Zero-range trimers of two identical ¹⁶⁸Er bosons and one ⁴¹K atom

Two identical ¹⁶⁸Er bosons and one ⁴¹K atom are at rest in the continuum, with orbital angular momentum L = 0. Units are such that ħ²/2m = 41/168 and 1. The ¹⁶⁸Er–⁴¹K and ¹⁶⁸Er–¹⁶⁸Er pairs have zero-range s-wave forces, which act only while the third particle's wave number q is below Λ = 1. The scattering length is a₁ = −30, −100, −3000, ∞, 1000, 300 or 10 for the first, with a₂ = −50. Enclose the trimers' energies E = −B.

Bounds and ranges are rounded outwards (lower ends down, upper ends up), with λ and each entry of Schur's maximum rounded up. Percentage excesses come from the printed bounds.

Counting levels. Below the dimer threshold, the number of levels under −B equals the number of eigenvalues above 1 of the Skorniakov–Ter-Martirosian kernel K(q, q′) on 0 < q < Λ (Birman–Schwinger). With k = ħ²/2m, a pair ij and its spectator l have kinetic energy κp² + νq², where κ = kᵢ + kⱼ and ν = kₗ + kᵢkⱼ/κ, and d(q) is the pair's inverse scattering amplitude. Passing a particle k from a pair κ to a pair κ′ contributes w/(π sin φ) times the Legendre function Q₀(z) = artanh(1/z), where sin φ = k/√(κκ′) and w counts the exchanges:
¹⁶⁸Er–⁴¹K has κ = 209/168 and ν ≈ 0.4402, so d₁(q) = √(0.3539q² + 0.8038B) − 1/a₁;
¹⁶⁸Er–¹⁶⁸Er has κ = 41/84 and ν ≈ 1.122, so d₂(q) = √((377/164)q² + (84/41)B) − 1/a₂;
w = 1 and sin φ ≈ 0.8038 give K₁₁ ≈ 0.3960 Q₀[((209/168)q² + (209/168)q′² + B)/(2qq′)]/√(d₁(q) d₁(q′));
w = √2 and sin φ ≈ 0.3132 give K₁₂ ≈ 1.437 Q₀[((41/84)q² + (209/168)q′² + B)/((41/84)qq′)]/√(d₁(q) d₂(q′)).
K is symmetric, and its other blocks vanish. These decimals are rounded, and everything is calculated from the unrounded κ, ν and sin φ.

Scale invariance. At B = 1/a = 0 and without the cut-off, each block multiplies q^(is − 1/2) by 2w sinh(φs)/[s sin 2φ cosh(πs/2)], with q measured in units of √κ. At s = 0 these form the matrix [1.9527, 1.5146; 1.5146, 0], whose top eigenvalue is at most λ = 2.779. It falls to 1 at s₀ ∈ [1.14817, 1.14818], so when every a is infinite there is an Efimov tower, with energy ratios tending to exp(2π/s₀) ≈ 238.0. Since Q₀ is positive and falls as B grows, Schur's test rules out levels below −B if d(q) ≥ λq√(ν/κ) for all q < Λ. Take a₁ = 10, where the threshold is at B ≈ 0.01244. The worst q is Λ, so B ≤ max of κ(λΛ√(ν/κ) + 1/a)² − νΛ², that is of 3.39 and 7.47.

Sharper tests. A trace of K² or K⁴ below 1 also excludes levels. For two-sided bounds, K is interpolated at n Gauss points on each of about 6 panels (more at shallower depths). Analyticity bounds the error in the Hilbert–Schmidt norm by a δ ∝ 3⁻ⁿ, and no eigenvalue moves by more. For the lowest level:
test | B ≥ | B ≤ | its excess over the best lower bound | time
Schur's test | – | 7.47 | 8706% | <0.01 s
tr K² < 1 | – | 0.0923 | 8.8% | 0.07 s
tr K⁴ < 1 | – | 0.085018 | 0.22% | 0.08 s
n = 7, δ ≈ 0.058 | 0.072 | 0.10 | 18% | 0.1 s
n = 10, δ ≈ 0.0021 | 0.0843 | 0.0854 | 0.67% | 0.1 s
n = 14, δ ≈ 2.6×10⁻⁵ | 0.084824 | 0.084837 | 0.0078% | 0.2 s
n = 19, δ ≈ 1.1×10⁻⁷ | 0.08483040 | 0.08483055 | 0.00018% | 0.2 s
At that level K's largest eigenvalues in size are about 1.000, −0.242, 0.152, 0.029 and −0.022; all but the 1 are slack in the traces. The leading eigenvector is 81% ¹⁶⁸Er–⁴¹K and 19% ¹⁶⁸Er–¹⁶⁸Er. As the depth below threshold shrinks, the three highest eigenvalues rise (uncertified; the trace runs over all, unrounded):
depth | first | second | third | tr K²
7 | 0.0185 | 4.2×10⁻⁵ | 2.1×10⁻⁷ | 0.0003674
0.7 | 0.2518 | 0.00986 | 0.00066 | 0.06816
0.07 | 1.013 | 0.1555 | 0.0299 | 1.112
0.007 | 1.939 | 0.5286 | 0.1483 | 4.209
0.0007 | 2.813 | 0.9036 | 0.2797 | 8.995
7×10⁻⁶ | 3.714 | 1.185 | 0.3752 | 15.53

The spectrum, with n = 19 (14 for the last column) and up to five levels. Depths are measured from the threshold.
a₁ | threshold B | depths of the levels | any other is shallower than
−30 | 0 | [0.03178, 0.03179] | 4×10⁻¹⁰
−100 | 0 | [0.03917, 0.03918] | 4×10⁻¹⁰
−3000 | 0 | [0.04246, 0.04247]; [0.0001167, 0.0001168] | 4×10⁻¹⁰
∞ | 0 | [0.04258, 0.04259]; [0.0001245, 0.0001246]; [1.472×10⁻⁷, 1.473×10⁻⁷] | 4×10⁻¹⁰
1000 | 1.244×10⁻⁶ | [0.04292, 0.04293]; [0.0001478, 0.0001479]; [1.116×10⁻⁶, 1.117×10⁻⁶] | 4×10⁻¹⁰
300 | 1.382×10⁻⁵ | [0.04373, 0.04374]; [0.0001995, 0.0001996]; [1.889×10⁻⁶, 1.890×10⁻⁶] | 1×10⁻⁹
10 | 0.01244 | [0.07238, 0.07240]; [0.0002957, 0.0002958] | 1×10⁻⁶
At a₁ = −30, −100 and −3000 the trimer is Borromean, as no pair binds.